LiHe₃⁸⁺ as an irregular cluster: a lower bound from the local energy of a combination of Slater functions

An electron moves around these fixed nuclei, with positions (x, y, z) in bohr:
  1: charge 3 at (0.05, 0.17, 0.07)
  2: charge 2 at (−0.22, −0.49, 0.01)
  3: charge 2 at (−0.5, 0.05, −0.13)
  4: charge 2 at (0.58, −0.14, −0.11)
E is the ground-state energy. In atomic units, without the constant repulsion between the nuclei, H = −∇²/2 + V, where V is the sum over the nuclei of −(charge)/(distance from the nucleus). Write Δ for ∇².
A variational calculation with many Gaussians gives E ≈ −14.16 (computed). The task is to prove a lower bound without a basis set.

Terms that are alike share a coefficient, and are written as sums:
  Σ is over all the nuclei
  Σ_A is over nucleus 1
  Σ_C is over nucleus 3
  Σ_K is over the pair (1, 3), 0.60 apart
  Σ_L is over the pair (2, 3), 0.62 apart
  Σ_M is over the pair (1, 4), 0.64 apart
  Σ_N is over the pair (1, 2), 0.72 apart
  Σ_O is over the pair (2, 4), 0.88 apart
Inside a sum, a is the electron's distance from the first nucleus and b from the second. So |∇a| = 1 and Δa = 2/a, and c = ∇a·∇b is the cosine of the angle between the directions to the two nuclei. Also r² = x² + y² + z².

For a positive function P, which may have cusps but no kink across a surface, the local energy of φ = P is
  W = Hφ/φ = V − ΔP/(2P).
For any state ψ, integration by parts gives ⟨ψ|H − W|ψ⟩ = ∫|∇ψ − ψ∇φ/φ|²/2 ≥ 0, so E ≥ inf W (Barta's inequality). If P is a linear combination of fixed functions, W ≥ a given bound is one linear constraint on the coefficients for each point, so the best bound comes from linear programs, and needs no integrals. Only a few constraints are active. Adding a multiple of f to P changes W at the rate ((V − W)f − Δf/2)/P. The sum of these rates, weighted by the active constraints' Lagrange multipliers, is the rate at which the best bound starts to change, so it gives the coefficient's sign. The exception is an f that outgrows P far away, as a negative coefficient would then make P negative. Limits are for ε → 0⁺. Where W diverges, the constraint is that its leading coefficient is not negative, and the rates are those of that coefficient. The rates use the printed coefficients. Multipliers and optimized values are only computed. The multipliers add up to 1, apart from those where W diverges, and negligible ones are left out. “Proved” means that P > 0 and W ≥ the bound were verified for all configurations by interval arithmetic on boxes, with 1/r as a coordinate far away, and with each pole bounded through its coefficient. Proved bounds are rounded down, and the gaps and their percentages come from the bounds and E as printed.

Far away, W tends to −k²/2 if P falls off as exp(−kr), so the bound can only approach E if k ≤ √(−2E) ≈ 5.32. Start with equal orbitals on all the nuclei, P = Σ(exp(−4.8a)). At a nucleus, W has a pole with coefficient 4.8/P minus the charge. For one nucleus of each kind:
  nucleus 1: P ≈ 1.135, coefficient 1.229
  nucleus 2: P ≈ 1.097, coefficient 2.376
  nucleus 3: P ≈ 1.112, coefficient 2.317
  nucleus 4: P ≈ 1.066, coefficient 2.503
No pole is negative, and E ≥ −20.7 is proved, which leaves a gap of 6.5 to the computed E. W is lowest at (−0.1, −0.09, −0.03), 0.32 from nucleus 1, which is constraint (1).

Each new term comes from a scan of simple ones, with exponents and constants sized from the variational calculation. Every candidate in turn is added, with all the coefficients roughly optimized, and is set aside if that fails or makes them very large. One of the rest is picked by how close its bound comes to the computed E, with a penalty for a long formula. The other candidates shown are sampled afterwards, favouring those that gain, but leaving out any that beat it or nearly tie. Pairs of the candidates shown are tried too, though some may be skipped. A pair is kept only if it looks clearly better than those tried that include the term picked and have no tiny coefficient. The search also tries dropping a term that it added earlier. These tries are reported only when they are adopted.

Round 1. About 180 candidates are tried for a term βf, including these:
  f = Σ_M(exp(−3.84a − 0.96b)), Δf = Σ_M((−7.68/a − 1.92/b + 0.9216(17 + 8c)) exp(−3.84a − 0.96b)).
  f = Σ_A(a exp(−6a)), Δf = Σ_A((2/a − 24 + 36a) exp(−6a)).
  f = Σ_K(exp(−0.96a − 3.84b)), Δf = Σ_K((−1.92/a − 7.68/b + 0.9216(17 + 8c)) exp(−0.96a − 3.84b)).
  f = Σ_K((b² − a²) exp(−6b)), Δf = Σ_K((12a²/b − 36b − 36a² + 24ac + 36b²) exp(−6b)).
  f = Σ_L((a + b)² exp(−2.4a − 2.4b)), Δf = Σ_L((4(a + b)/a − 4.8(a + b)²/a + 4(a + b)/b − 4.8(a + b)²/b + 4(1 + c) − 19.2(1 + c)(a + b) + 11.52(1 + c)(a + b)²) exp(−2.4a − 2.4b)). It outgrows P far away, so β ≥ 0.
  f = exp(−4.8√(0.2 + r²)), Δf = (23.04r²/(0.2 + r²) + 4.8r²/((0.2 + r²)√(0.2 + r²)) − 14.4/√(0.2 + r²)) exp(−4.8√(0.2 + r²)).
  f = Σ_O(exp(−4.8b)/(1 + a)), Δf = Σ_O((−9.6/(b(1 + a)) + 23.04/(1 + a) − 2/(a(1 + a)²) + 9.6c/(1 + a)² + 2/(1 + a)³) exp(−4.8b)).
With all the coefficients optimized again:
  f | rate at (1) | best β | bound
  Σ_M(exp(−3.84a − 0.96b)) | 0.97 | 2.4 | −20.1
  Σ_A(a exp(−6a)) | 0.82 | 1.4 | −19.8
  Σ_K(exp(−0.96a − 3.84b)) | 1.0 | 1.5 | −20.4
  Σ_K((b² − a²) exp(−6b)) | 0.81 | 1.1 | −20.1
  Σ_L((a + b)² exp(−2.4a − 2.4b)) | 0.32 | 2.2 | −20.3
  exp(−4.8√(0.2 + r²)) | 2.6 | 3.8 | −17.0
  Σ_O(exp(−4.8b)/(1 + a)) | −0.19 | −0.68 | −20.5
Keep exp(−4.8√(0.2 + r²)), so that P = Σ(exp(−4.8a)) + β exp(−4.8√(0.2 + r²)).
With β = 3.8, E ≥ −17.1 is proved, which leaves a gap of 2.9.
At the optimum, the active constraints are:
  (1) (−0.32, −0.18, −0.03), 0.31 from nucleus 3: multiplier 0.88
  (2) (0.01, 0.11, 0.04), 0.078 from nucleus 1: multiplier 0.12

Round 2. About 180 candidates are tried for a term γf, including these:
  f = Σ_L((b − a) exp(−4.8b)), Δf = Σ_L((−2/a + 2/b − 19.2 + 9.6a/b − 23.04a + 23.04b + 9.6c) exp(−4.8b)).
  f = Σ_N(exp(−2.4a − 2.4b)/(a + b)), Δf = Σ_N((−4.8/(a(a + b)) − 4.8/(b(a + b)) + 11.52(1 + c)/(a + b) − 2/(a(a + b)²) − 2/(b(a + b)²) + 9.6(1 + c)/(a + b)² + 4(1 + c)/(a + b)³) exp(−2.4a − 2.4b)).
  f = Σ_C(exp(−4.8a)), Δf = Σ_C((23.04 − 9.6/a) exp(−4.8a)).
  f = Σ_K(b exp(−4.8a)), Δf = Σ_K((2/b − 9.6b/a + 23.04b − 9.6c) exp(−4.8a)). It outgrows P far away, so γ ≥ 0.
  f = Σ_K((b² − a²) exp(−6b)).
  f = Σ_A(exp(−4.8a)), Δf = Σ_A((23.04 − 9.6/a) exp(−4.8a)).
With all the coefficients optimized again:
  f | rates at (1), (2) | weighted sum | best γ | bound
  Σ_L((b − a) exp(−4.8b)) | 2.7, 0.34 | 2.4 | 0.79 | −16.40
  Σ_N(exp(−2.4a − 2.4b)/(a + b)) | 1.1, 4.2 | 1.5 | 0.86 | −16.60
  Σ_C(exp(−4.8a)) | 0.14, −2.0 | −0.12 | no gain (meaning under about 1% of what is left to gain)
  Σ_K(b exp(−4.8a)) | −0.53, 2.7 | −0.14 | no gain
  Σ_K((b² − a²) exp(−6b)) | 0.80, −0.12 | 0.69 | 0.74 | −16.50
  Σ_A(exp(−4.8a)) | −0.63, 10 | 0.65 | 0.37 | −16.91
Keep Σ_L((b − a) exp(−4.8b)), so that P = Σ(exp(−4.8a)) + β exp(−4.8√(0.2 + r²)) + γ Σ_L((b − a) exp(−4.8b)).
With γ = 0.7 and β = 3.5, E ≥ −16.5 is proved, which leaves a gap of 2.3.

Round 3. About 180 candidates are tried for a term δf, including these:
  f = Σ_O(ab exp(−2.4a − 2.4b)), Δf = Σ_O((2a/b + 2b/a − 4.8a(2 + c) − 4.8b(2 + c) + 2c + 11.52ab(1 + c)) exp(−2.4a − 2.4b)). It outgrows P far away, so δ ≥ 0.
  f = z² exp(−4.8√(0.2 + r²))/(0.2 + r²), Δf = (2/(0.2 + r²) − 33.6z²/((0.2 + r²)√(0.2 + r²)) − 14z²/(0.2 + r²)² + 23.04r²z²/(0.2 + r²)² + 24r²z²/((0.2 + r²)²√(0.2 + r²)) + 8r²z²/(0.2 + r²)³) exp(−4.8√(0.2 + r²)).
  f = Σ_N(exp(−4.8a)/(0.5 + b)), Δf = Σ_N((−9.6/(a(0.5 + b)) + 23.04/(0.5 + b) − 2/(b(0.5 + b)²) + 9.6c/(0.5 + b)² + 2/(0.5 + b)³) exp(−4.8a)).
  f = Σ_K(b exp(−4.8a)). It outgrows P far away, so δ ≥ 0.
  f = Σ_L(exp(−0.96a − 3.84b)), Δf = Σ_L((−1.92/a − 7.68/b + 0.9216(17 + 8c)) exp(−0.96a − 3.84b)).
  f = Σ_K((b² − a²) exp(−15b)), Δf = Σ_K((30a²/b − 90b − 225a² + 60ac + 225b²) exp(−15b)).
  f = Σ_N((b² − a²) exp(−6b)), Δf = Σ_N((12a²/b − 36b − 36a² + 24ac + 36b²) exp(−6b)).
With all the coefficients optimized again:
  f | best δ | bound
  Σ_O(ab exp(−2.4a − 2.4b)) | no gain
  z² exp(−4.8√(0.2 + r²))/(0.2 + r²) | −1.1 | −16.06
  Σ_N(exp(−4.8a)/(0.5 + b)) | 0.44 | −16.15
  Σ_K(b exp(−4.8a)) | 0.027 | −16.38
  Σ_L(exp(−0.96a − 3.84b)) | −0.12 | −16.35
  Σ_K((b² − a²) exp(−15b)) | no gain
  Σ_N((b² − a²) exp(−6b)) | no gain
Keep z² exp(−4.8√(0.2 + r²))/(0.2 + r²), so that P = Σ(exp(−4.8a)) + β exp(−4.8√(0.2 + r²)) + γ Σ_L((b − a) exp(−4.8b)) + δz² exp(−4.8√(0.2 + r²))/(0.2 + r²).
With δ = −1.1, γ = 0.7 and β = 3.6, E ≥ −16.11 is proved, which leaves a gap of 2.0.

So far, P = Σ(exp(−4.8a)) + 3.6 exp(−4.8√(0.2 + r²)) + 0.7 Σ_L((b − a) exp(−4.8b)) − 1.1z² exp(−4.8√(0.2 + r²))/(0.2 + r²)
gives E ≥ −16.11. The gap is 14% of the binding energy, −E.

The search went further, and tried other values of k. Those steps are left out, as each gained little or was not proved, but they did lead to a better bound. The best one proved is E ≥ −15.65, which leaves a gap of 1.5, and comes from
  P = Σ(exp(−5a)) + 11 exp(−5√(0.2 + r²)) + 0.4 Σ_L((b − a) exp(−5b)) − 1.7z² exp(−5√(0.2 + r²))/(0.2 + r²) + 0.4 Σ_A(exp(−5a)/(0.5 + a)) + 3x² exp(−5√(0.2 + r²))/(0.2 + r²).